An electron in a nanocrystal of tetrahedral symmetry with 22 facets

In nm, the crystal is cut out by x ≤ 2, x + y − z ≤ 3 and 2x + y + z ≤ 5, with their images under permutations of x, y and z and changes of two signs. Bound the lowest eigenvalue λ of the continuum −∇² with hard walls, and the confinement energy 38.1λ/m meV for an effective mass of m = 0.1 electron masses.

Bounds are rounded outwards (lower ones down, upper ones up). Gaps, percentages and energies in meV come from the printed bounds.

facet | copies | corners | area | distance from (0, 0, 0) | copies×area/distance
x = 2 | 6 | (2, 0, −1), (2, 1, 0), (2, 0, 1), (2, −1, 0) | 2 | 2 | 6
x + y − z = 3 | 4 | (8/5, −1/5, −8/5), (1, 0, −2), (0, 1, −2), (−1/5, 8/5, −8/5), (0, 2, −1), (1, 2, 0), (8/5, 8/5, 1/5), (2, 1, 0), (2, 0, −1) | 33√3/10 | √3 | 66/5
2x + y + z = 5 | 12 | (2, 1, 0), (8/5, 8/5, 1/5), (5/4, 5/4, 5/4), (8/5, 1/5, 8/5), (2, 0, 1) | 29√6/40 | 5√6/6 | 261/25

The volume is 8 + 66/5 + 29/2 = 357/10, and a ball of that volume has a lower level (Faber–Krahn), so λ ≥ 2.365. A trial state that is constant on scaled copies of the surface gives λ ≤ π²Σ(area/distance)/(3×volume) ≈ π²×29.640/(3×35.700), at most 2.732.

The section at height z or −z has the area S = 14 − 10z² for 0 ≤ z ≤ 1/5, 43/3 − 10z/3 − 5z²/3 for 1/5 ≤ z ≤ 1, 17 − 26z/3 + z² for 1 ≤ z ≤ 5/4, 26/3 + 14z/3 − 13z²/3 for 5/4 ≤ z ≤ 8/5 and 30 − 22z + 4z² for 8/5 ≤ z ≤ 2. By Faber–Krahn in the plane it costs at least V = (2.4048255…)²π/S, so the lowest level of −f″ + Vf is a lower bound. With each slab's least V, integrate −f″ + Vf = 2.2f downwards from f(2) = 0:

down to z | largest S | V ≥ | −f′/f
1.9 | 2.640 | 6.88 | 10.2
1.8 | 3.360 | 5.40 | 5.22
1.7 | 4.160 | 4.36 | 3.58
1.6 | 5.040 | 3.60 | 2.74
1.5 | 5.917 | 3.07 | 2.22
1.4 | 6.707 | 2.70 | 1.86
1.3 | 7.410 | 2.45 | 1.59
1.2 | 8.040 | 2.25 | 1.38
1.1 | 8.677 | 2.09 | 1.20
1 | 9.333 | 1.94 | 1.05
0.9 | 9.983 | 1.81 | 0.913
0.8 | 10.60 | 1.71 | 0.791
0.7 | 11.18 | 1.62 | 0.679
0.6 | 11.73 | 1.54 | 0.574
0.5 | 12.25 | 1.48 | 0.475
0.4 | 12.73 | 1.42 | 0.378
0.3 | 13.18 | 1.37 | 0.284
0.2 | 13.60 | 1.33 | 0.192
0.1 | 13.90 | 1.30 | 0.10
0 | 14.00 | 1.29 | 0.0082

With no node and f still growing at the middle, λ ≥ 2.2. Among states even under x ↔ y and x ↔ −y, Liu's Crouzeix–Raviart bound (12122 faces) puts the first two levels above 2.28 and 4.3. Given the second, Lehmann–Goerisch turns each Ritz upper bound into a lower one, here with polynomials on 100 tetrahedra:

degree | functions | lower | upper | gap/upper | time
2 | 108 | 2.39 | 2.52 | 5.2% | 30 ms
3 | 391 | 2.4623 | 2.4672 | 0.20% | 70 ms
4 | 960 | 2.4645 | 2.4657 | 0.049% | 0.2 s
6 | 3356 | 2.46516 | 2.46530 | 0.0057% | 0.8 s

With 2.46516 ≤ λ ≤ 2.46530, the energy is 939.225 to 939.280 meV, of which Faber–Krahn proves 96% and the slices 89%. The lowest level that is odd under x ↔ y lies in [4.9775, 4.9826], by the same method, so it is 957.1 to 959.2 meV higher.